Two-electron density-matrix bounds for CH₃SiH₂⁻, (8e, 8o)

The model geometry is Cs, with these bond lengths in Å: Si–C 1.99; C–H1 1.10; C–H2, C–H3 1.10; Si–H4, Si–H5 1.56. Angles: H1–C–Si 115°, H2–C–Si 110°, H4–Si–C 96°. Dihedrals: H1–C–Si–H4 47°, H2–C–Si–H4 168°, H3–C–Si–H4 −74°. H is the Coulomb Hamiltonian of 8 electrons in the 8 natural orbitals of a ¹A′ CASSCF/def2-SVP solution, with 9 inner orbitals (7 a′, 2 a″) kept full. This finite model is defined by its integrals in double precision, and its lower bounds say nothing about the continuum.

Orbitals (Cs labels; main atomic weights):
1 (a′): σ(Si–C, Si–H); Si 3p 37%, H4/H5 1s 31%, C 2p 13%
2 (a′): σ(C–H1); C 2p 45%, H1 1s 44%
3 (a′): σ(Si–C); C 2p 36%, Si 3p 31%, H4/H5 1s 21%
4 (a″): σ(Si–H); H4/H5 1s 63%, Si 3p 36%
5 (a′): σ*(Si–C, Si–H); Si 3p 26%, Si 3s 26%, H4/H5 1s 26%
6 (a′): σ*(C–H1); H1 1s 41%, C 2p 23%, C 2s 14%
7 (a″): σ*(Si–H); Si 3p 55%, H4/H5 1s 36%
8 (a′): σ*(Si–C, C–H1); Si 3p 45%, C 2p 20%, non-valence 14%

The determinant Φ with occupations |22220000⟩ lies at −329.5401 hartree. E is H's lowest singlet eigenvalue, in millihartree (mEh) from there, and −E will be called the correlation energy. How closely does each positivity condition bound E, and what does it forbid?

Energy bounds are rounded outwards (lower ones down, upper ones up). The gaps and percentages that follow come from the printed numbers, and are rounded down where marked ≥.

⟨H⟩ is linear in the one- and two-electron density matrices (the moments), so its minimum under conditions that every state obeys is a lower bound, here certified in interval arithmetic. The minimizing moments are called the optimum. With annihilators a, occupations n = a†a and their total N, ⟨B†B⟩ ≥ 0 for any linear combination B of monomials aa (D), a†a† (Q) or a†a (G). For aaa (T1) or a†aa (T2), the three-electron terms cancel in ⟨B†B + BB†⟩ ≥ 0. The moments are spin-invariant, and obey the sum rules ⟨X(N − 8)⟩ = ⟨XS_z⟩ = 0 for X = 1 or a†a. So the 8 electrons form 10 singlet and 18 triplet pairs, as do the 8 holes. The 616 distinct moments fill blocks of these sizes.
operators | A′ | A″
D, Q, spin 0 | 24 | 12
D, Q, spin 1 | 16 | 12
G, spin 0 | 40 | 24
G, spin 1 | 40 | 24
T1, spin 1/2 | 94 | 74
T1, spin 3/2 | 26 | 30
T2, spin 1/2 | 288 | 224
T2, spin 3/2 | 120 | 104

H couples Φ by V = 119 mEh to a function with occupations |20220200⟩ that lies Δ = 1615 above it, so those two alone reach about Δ/2 − √(V² + Δ²/4) = −8.7. Full CI (924 ¹A′ functions) gives a state Ψ with the leading weights |22220000⟩ 0.960, |20220200⟩ 0.0048, |22200020⟩ 0.0036, |12211010⟩ 0.0035, |12121001⟩ 0.0025, |20220101⟩ 0.0021 and occupations 1.984, 1.980, 1.977, 1.977, 0.023, 0.021, 0.020, 0.019. Ψ proves E ≤ −61.6093 and is numerically exact, so a lower bound's gap to that is its own slack. Among cheaper upper bounds, CISD (87 functions) gives −59.76, CISDT (299 functions) gives −59.84 and CISDTQ (625 functions) gives −61.588.

In the ladder, Pauli caps each spin orbital at one electron. An eigenvalue is the least value of a condition's mean square over B with coefficients of norm 1, and the last column has those below −10⁻⁵ of the next two conditions, at each optimum.
conditions | E ≥ | gap | gap over −E | seconds | eigenvalues
D | −3407 | 3345.3907 | 5430% | 0.2 | Q −3.0, G −12
D+Pauli | −2695 | 2633.3907 | 4274% | 0.3 | Q −1.0, G −6.0
DQ | −150.8 | 89.1907 | 145% | 0.4 | G −0.29, T1 −0.083
DG | −66.23 | 4.6207 | 7.5% | 0.4 | Q −0.019, T1 −0.016
DQG | −64.80 | 3.1907 | 5.2% | 0.5 | T1 −0.0032, T2 −0.0053
DQG+T1 | −62.127 | 0.5177 | 0.84% | 1.3 | T2 −0.0012
DQG+T2 | −61.6570 | 0.0477 | 0.077% | 8.4 | –
DQG+T1+T2 | −61.6570 | 0.0477 | 0.077% | 7.8 | –

D alone lets orbital 2 [σ(C–H1)] hold 3.19 electrons, and Pauli closes 21% of the D gap.

The D+Pauli optimum violates Q, for example on orbitals 2 [σ(C–H1)] and 4 [σ(Si–H)]. For B = a†₂↑a†₄↑, B†B = (1−n₂↑)(1−n₄↑) = 1 − n₂↑ − n₄↑ + n₂↑n₄↑ has the rounded mean 0.000 in Ψ, but −0.874 in that optimum. In all, Q closes 97% of the D+Pauli gap. Imposing this inequality alone gives E ≥ −2687, or 0.3% of the gain from Q. All of Q on these 2 orbitals gives E ≥ −2353, or 13% of that gain.

The DQ optimum violates G, for example on orbitals 6 [σ*(C–H1)] and 7 [σ*(Si–H)]. For B = a†₆↑a₇↑, B†B = (1−n₆↑)n₇↑ = n₇↑ − n₆↑n₇↑ has the mean 0.010 in Ψ, but −0.014 in that optimum. In all, G closes 96% of the DQ gap. Imposing this inequality alone gives E ≥ −150.3, or 0.6% of the gain from G. All of G on these 2 orbitals gives E ≥ −150.2, or 0.7% of that gain.

The DG optimum violates Q, for example on orbitals 3 [σ(Si–C)], 4 [σ(Si–H)] and 7 [σ*(Si–H)]. Take B₁ = a†₇↑a†₇↓, B₂ = a†₃↑a†₃↓ and B₃ = a†₄↑a†₄↓.
rounded mean of | Ψ | DG
B₁†B₁ = (1−n₇↑)(1−n₇↓) = 1 − n₇↑ − n₇↓ + n₇↑n₇↓ | 0.9854 | 0.9864
B₂†B₂ = (1−n₃↑)(1−n₃↓) = 1 − n₃↑ − n₃↓ + n₃↑n₃↓ | 0.0059 | 0.0064
B₃†B₃ = (1−n₄↑)(1−n₄↓) = 1 − n₄↑ − n₄↓ + n₄↑n₄↓ | 0.0066 | 0.0063
B₁†B₂ = a₇↓a₇↑a†₃↑a†₃↓ = a†₃↑a†₃↓a₇↓a₇↑ | −0.0164 | −0.0367
B₁†B₃ = a₇↓a₇↑a†₄↑a†₄↓ = a†₄↑a†₄↓a₇↓a₇↑ | −0.0604 | −0.0723
B₂†B₃ = a₃↓a₃↑a†₄↑a†₄↓ = a†₄↑a†₄↓a₃↓a₃↑ | 0.0023 | −0.0028
For B = B₁ + 6B₂ + 8B₃, the last column gives ⟨B†B⟩ = 0.9864 + 36×0.0064 + 64×0.0063 − 12×0.0367 − 16×0.0723 − 96×0.0028 = −0.2460, against 0.6778 in Ψ. In all, Q closes 31% of the DG gap. Imposing this 3×3 block alone gains next to nothing. All of Q on these 3 orbitals gives E ≥ −66.21, or 1.4% of the gain from Q.

The DQG optimum violates T1, for example on orbitals 1 [σ(Si–C, Si–H)], 3 [σ(Si–C)], 4 [σ(Si–H)], 5 [σ*(Si–C, Si–H)], 6 [σ*(C–H1)], 7 [σ*(Si–H)] and 8 [σ*(Si–C, C–H1)]. Take B₁ = a₈↑a₆↑a₁↑, B₂ = a₈↑a₇↑a₄↑ and B₃ = a₈↑a₅↑a₃↑ (braces are anticommutators).
rounded mean of | Ψ | DQG
{B₁†, B₁} = n₁↑n₆↑n₈↑ + (1−n₁↑)(1−n₆↑)(1−n₈↑) = 1 − n₁↑ − n₆↑ − n₈↑ + n₁↑n₆↑ + n₁↑n₈↑ + n₆↑n₈↑ | 0.00567 | 0.00655
{B₂†, B₂} = n₄↑n₇↑n₈↑ + (1−n₄↑)(1−n₇↑)(1−n₈↑) | 0.00379 | 0.00262
{B₃†, B₃} = n₃↑n₅↑n₈↑ + (1−n₃↑)(1−n₅↑)(1−n₈↑) | 0.00258 | 0.00145
{B₁†, B₂} = [n₈↑ + (1−n₈↑)]a†₁↑a†₆↑a₇↑a₄↑ = a†₁↑a†₆↑a₇↑a₄↑ | −0.00110 | −0.00098
{B₁†, B₃} = [n₈↑ + (1−n₈↑)]a†₁↑a†₆↑a₅↑a₃↑ = a†₁↑a†₆↑a₅↑a₃↑ | 0.00174 | 0.00209
{B₂†, B₃} = [n₈↑ + (1−n₈↑)]a†₄↑a†₇↑a₅↑a₃↑ = a†₄↑a†₇↑a₅↑a₃↑ | 0.00213 | 0.00182
For B = B₁ + B₂ − 2B₃, the last column gives ⟨B†B + BB†⟩ = 0.00655 + 0.00262 + 4×0.00145 − 2×0.00098 − 4×0.00209 − 4×0.00182 = −0.00263, against 0.00210 in Ψ. In all, T1 closes 84% of the DQG gap. Imposing this 3×3 block alone gives E ≥ −64.78, or 0.7% of the gain from T1. All of T1 on these 7 orbitals gives E ≥ −63.554, or 47% of that gain.

The DQG optimum violates T2, for example on orbitals 1 [σ(Si–C, Si–H)], 3 [σ(Si–C)], 4 [σ(Si–H)], 5 [σ*(Si–C, Si–H)], 7 [σ*(Si–H)] and 8 [σ*(Si–C, C–H1)]. Take B₁ = a†₃↓a₈↑a₁↑, B₂ = a†₃↓a₇↑a₄↑ and B₃ = a†₃↓a₅↑a₃↑.
rounded mean of | Ψ | DQG
{B₁†, B₁} = n₁↑(1−n₃↓)n₈↑ + (1−n₁↑)n₃↓(1−n₈↑) = n₃↓ − n₁↑n₃↓ + n₁↑n₈↑ − n₃↓n₈↑ | 0.00868 | 0.01106
{B₂†, B₂} = (1−n₃↓)n₄↑n₇↑ + n₃↓(1−n₄↑)(1−n₇↑) | 0.00486 | 0.00328
{B₃†, B₃} = n₃↑(1−n₃↓)n₅↑ + (1−n₃↑)n₃↓(1−n₅↑) | 0.00476 | 0.00230
{B₁†, B₂} = [(1−n₃↓) + n₃↓]a†₁↑a†₈↑a₇↑a₄↑ = a†₁↑a†₈↑a₇↑a₄↑ | 0.00170 | 0.00097
{B₁†, B₃} = [(1−n₃↓) + n₃↓]a†₁↑a†₈↑a₅↑a₃↑ = a†₁↑a†₈↑a₅↑a₃↑ | −0.00327 | −0.00381
{B₂†, B₃} = [(1−n₃↓) + n₃↓]a†₄↑a†₇↑a₅↑a₃↑ = a†₄↑a†₇↑a₅↑a₃↑ | 0.00213 | 0.00182
For B = B₁ − 2B₂ + 3B₃, the last column gives ⟨B†B + BB†⟩ = 0.01106 + 4×0.00328 + 9×0.00230 − 4×0.00097 − 6×0.00381 − 12×0.00182 = −0.00370, against 0.01898 in Ψ. In all, T2 closes 99% of the DQG gap. Imposing this 3×3 block alone gains next to nothing. All of T2 on these 6 orbitals gives E ≥ −64.33, or 15% of the gain from T2.

T2 closes 91% of the DQG+T1 gap. Its eigenvalue −0.0012 at that optimum belongs to B = 0.38 n₆↑a₂↑ + 0.31 n₆↓a₂↑ − 0.30 n₂↓a₂↑ − 0.18 a†₅↑a₆↑a₃↑ + 0.18 a†₈↑a₆↑a₂↑ + …

The optima's moments, here and above, are uncertified. In this selection, n with no arrow counts both spins, and S is an orbital's spin.
rounded mean of | Ψ | DQG+T1+T2 | DQG+T1 | DQG | DQ
n₁ | 1.984 | 1.984 | 1.984 | 1.981 | 1.957
n₂ | 1.980 | 1.979 | 1.979 | 1.978 | 1.933
n₃ | 1.977 | 1.977 | 1.977 | 1.977 | 1.938
n₄ | 1.977 | 1.977 | 1.977 | 1.977 | 1.965
n₅ | 0.023 | 0.023 | 0.024 | 0.022 | 0.054
n₆ | 0.021 | 0.021 | 0.021 | 0.022 | 0.064
n₇ | 0.020 | 0.020 | 0.020 | 0.022 | 0.035
n₈ | 0.019 | 0.019 | 0.019 | 0.021 | 0.054
a†₆↑a†₆↓a₂↓a₂↑ | −0.070 | −0.070 | −0.071 | −0.075 | −0.104
a†₇↑a†₇↓a₄↓a₄↑ | −0.060 | −0.060 | −0.062 | −0.071 | −0.117
a†₅↑a†₅↓a₃↓a₃↑ | −0.042 | −0.042 | −0.041 | −0.039 | −0.070
S₅·S₇ | −0.004 | −0.004 | −0.004 | −0.003 | −0.008

So −61.6570 ≤ E ≤ −61.6093. CISD provably holds at least 59.76/64.80 ≥ 92.2% of the correlation energy by DQG, and 59.76/61.6570 ≥ 96.9% by DQG+T1+T2.